When does a star of 1 + 5 relativistic bosons with masses 1 and 3 collapse?

In the 3D continuum, H = Σ √(pᵢ² + mᵢ²) − GΣ mᵢmⱼ/rᵢⱼ, with ħ = c = 1. The bosons are 1 of mass 1 (A) and 5 of mass 3 (B). Bound G*, the coupling beyond which H has no lower bound.

Final and intermediate bounds are rounded outwards (lower ones down, upper ones up), with each t rounded up. Gaps come from the printed bounds.

1. Sharing out the pairs. By Kato's inequality, √(p² + m²) ≥ |p| ≥ 2/(πr) about any point. Split each pair's attraction between its two ends, and call a particle's total its load. Then H ≥ 0 if G times every load is at most 2/π. In units of G, the strengths total 90 for BB and 15 for AB.
Split evenly, each A carries (0.5·15) = 7.5 and B carries (90 + 0.5·15)/5 = 19.5. So G* ≥ 2/(π·19.5) ≥ 0.03264.
If A takes all of AB, each A carries 15 and B carries (90)/5 = 18. So G* ≥ 2/(π·18) ≥ 0.03536.

2. A collapsing state. √(p² + m²) ≤ |p| + m, and e^(−ar) has ⟨|p|⟩ = 8a/(3π). Clouds from e^(−ar) and e^(−br) have ⟨1/r₁₂⟩ = ab(a² + 3ab + b²)/(a + b)³, which is 5a/8 at a = b. Put A in e^(−λr) and B in e^(−3λr). The kinetic energy is at most the rest mass plus 128λ/(3π). The attraction is Gλ times 90·5·3/8 + 15·3·(1² + 3·3 + 3²)/4³ ≥ 182.10. If that wins, ⟨H⟩ → −∞ as λ grows, so G* ≤ 128/(3π·182.10) ≤ 0.07459.

Result: 0.03536 ≤ G* ≤ 0.07459. Relative to the upper bound, 0.07459, the gaps are 56.2% (even split) and 52.6% (tuned split).

Below collapse, use √(p² + m²) ≥ t|p| + m√(1 − t²) with t ≥ πG·load/2, so that t|p| cancels each load. From above, ⟨√(p² + m²)⟩ ≤ √(⟨p²⟩ + m²). At G = 0.02, t = 0.472, 0.566 puts the lowest energy above √(1 − 0.472²) + 15·√(1 − 0.566²) ≥ 13.247. Step 2's state at λ = 0.23 puts it below √(0.23² + 1²) + 5·√(0.69² + 3²) − 0.02·0.23·182.10 ≤ 15.581, against the rest mass 16.

Second case. The bosons are 1 of mass 1 (A) and 5 of mass 4 (B).

1. Sharing out the pairs. In units of G, the strengths total 160 for BB and 20 for AB.
Split evenly, each A carries (0.5·20) = 10 and B carries (160 + 0.5·20)/5 = 34. So G* ≥ 2/(π·34) ≥ 0.01872.
If A takes all of AB, each A carries 20 and B carries (160)/5 = 32. So G* ≥ 2/(π·32) ≥ 0.01989.

2. A collapsing state. Put A in a state so wide that only its rest mass counts and B in e^(−λr). The kinetic energy is at most the rest mass plus 40λ/(3π). The attraction is Gλ times 160·5·1/8 = 100. If that wins, ⟨H⟩ → −∞ as λ grows, so G* ≤ 40/(3π·100) ≤ 0.04245.

Result: 0.01989 ≤ G* ≤ 0.04245. Relative to the upper bound, 0.04245, the gaps are 55.9% (even split) and 53.1% (tuned split).

At G = 0.01, t = 0.315, 0.503 puts the lowest energy above √(1 − 0.315²) + 20·√(1 − 0.503²) ≥ 18.234. Step 2's state at λ = 0.82 puts it below 1 + 5·√(0.82² + 4²) − 0.01·0.82·100 ≤ 20.596, against the rest mass 21.

Third case. The bosons are 1 of mass 1 (A) and 5 of mass 6 (B).

1. Sharing out the pairs. In units of G, the strengths total 360 for BB and 30 for AB.
Split evenly, each A carries (0.5·30) = 15 and B carries (360 + 0.5·30)/5 = 75. So G* ≥ 2/(π·75) ≥ 0.00848.
If A takes all of AB, each A carries 30 and B carries (360)/5 = 72. So G* ≥ 2/(π·72) ≥ 0.00884.

2. A collapsing state. Put A in a state so wide that only its rest mass counts and B in e^(−λr). The kinetic energy is at most the rest mass plus 40λ/(3π). The attraction is Gλ times 360·5·1/8 = 225. If that wins, ⟨H⟩ → −∞ as λ grows, so G* ≤ 40/(3π·225) ≤ 0.01887.

Result: 0.00884 ≤ G* ≤ 0.01887. Relative to the upper bound, 0.01887, the gaps are 55.1% (even split) and 53.2% (tuned split).

At G = 0.006, t = 0.283, 0.679 puts the lowest energy above √(1 − 0.283²) + 30·√(1 − 0.679²) ≥ 22.98. Step 2's state at λ = 1.7 puts it below 1 + 5·√(1.7² + 6²) − 0.006·1.7·225 ≤ 29.89, against the rest mass 31.